Two equal rooms joined by two doors

The hard box 0 < x < 18, 0 < y < 8 has a thin hard wall at x = 9, open for 0 < y < 2 and 6 < y < 7. Bound the lowest levels of the continuum −∇².

Bounds, including those on the lowest level's shift, are rounded outwards (lower ones down, upper ones up). Gaps and the shift come from the printed numbers.

Without the wall, the first levels are 97π²/5184 = 0.1847 and 145π²/5184 = 0.2760595. With the doors shut, the first is 145π²/5184 = 0.2760595. At energy E, the mode sin qy with q = mπ/8 has κ = √(q² − E), and with unit value at the wall and zero at both ends, its slope drops there by D = 2κ coth 9κ.

Weinstein's method lowers the levels by relaxing ψ = 0 on the wall to the single condition ∫gψ dy = 0. Take g = 12 on (2, 2.25), 7 on (2.25, 5.75), 10 on (5.75, 6), 7 on (7, 7.25) and 1 on (7.25, 8), so that G = ∫g sin qy dy = [12 cos(2q) − 5 cos(9q/4) + 3 cos(23q/4) − 10 cos(6q) + 7 cos(7q) − 6 cos(29q/4) − cos(8q)]/q. At E = 0.273:

m | κ | D | G | G²/D ≤
1 | 0.344656i | −17.36 | 27.389 | −43.21
2 | 0.5864 | 1.173 | −0.826 | 0.59
3 | 1.056 | 2.112 | −5.410 | 13.86
4 | 1.4814 | 2.963 | −2.195 | 1.63
5 | 1.8927 | 3.7854 | −4.5669 | 5.51
6 | 2.2975 | 4.595 | −2.500 | 1.37
7 | 2.699 | 5.398 | 4.450 | 3.67
8 | 3.098 | 6.196 | −1.010 | 0.17
9 | 3.4955 | 6.991 | 5.239 | 3.93
10 | 3.892 | 7.784 | 0.407 | 0.03

The later terms add at most 6.95, for a total of at most −5.5. A negative total means that the constraint removes the one level below E, so λ₁ ≥ 0.273. From above, let ψ solve −∇²ψ = Eψ in each room. Across the doors it is piecewise linear, with 0 at the ends and 5 at 1, 6 at 1.5 and 5 at 6.5. Its transform is F = [3 sin(q) + 14 sin(3q/2) − 12 sin(2q) − 10 sin(6q) + 20 sin(13q/2) − 10 sin(7q)]/q². At E = 0.275:

m | κ | D | F | F²D ≤
1 | 0.34754486i | −50.774 | 4.2426 | −913.9
2 | 0.5847 | 1.169 | 2.673 | 8.4
3 | 1.055 | 2.110 | 8.158 | 140.5
4 | 1.4807 | 2.9614 | 3.5492 | 37.4
5 | 1.892 | 3.784 | 4.078 | 63.0
6 | 2.297 | 4.594 | 2.430 | 27.2
7 | 2.6984 | 5.397 | −2.037 | 22.4
8 | 3.0975 | 6.195 | 0.608 | 2.3
9 | 3.495 | 6.990 | −3.294 | 75.9
10 | 3.892 | 7.784 | −0.577 | 2.6

The later terms add at most 106.4, for a total of at most −427.8. This has the sign of ∫|∇ψ|² − Eψ², so λ₁ ≤ 0.275. With several functions of each kind the sums become matrices, whose negative eigenvalues count the levels. The first row below starts afresh, with a constant g on each piece of wall and a single hat function in each door, and later rows subdivide these, most finely near the wall's tips. Levels that the first row already fixes to within 0.05% are left out.

functions g, ψ | λ₁ | λ₃ | λ₅ | λ₁'s gap/shift | time
2, 2 | 0.2729 to 0.2745 | 0.6261 to 0.6345 | 0.664 to 0.734 | 65% | 0.1 s
9, 6 | 0.27341 to 0.27382 | 0.6299 to 0.6317 | 0.7292 to 0.7312 | 17% | 0.2 s
18, 13 | 0.27354 to 0.27365 | 0.6304 to 0.6310 | 0.7301 to 0.7306 | 4.5% | 0.2 s
35, 30 | 0.2735857 to 0.2735945 | 0.6306 to 0.6308 | 0.7303 to 0.7305 | 0.36% | 0.4 s

The shift of λ₁ from the shut room is 0.002465 to 0.002474, and the table divides by the first. This shift is also the splitting from the lowest odd state, since that ignores the doors.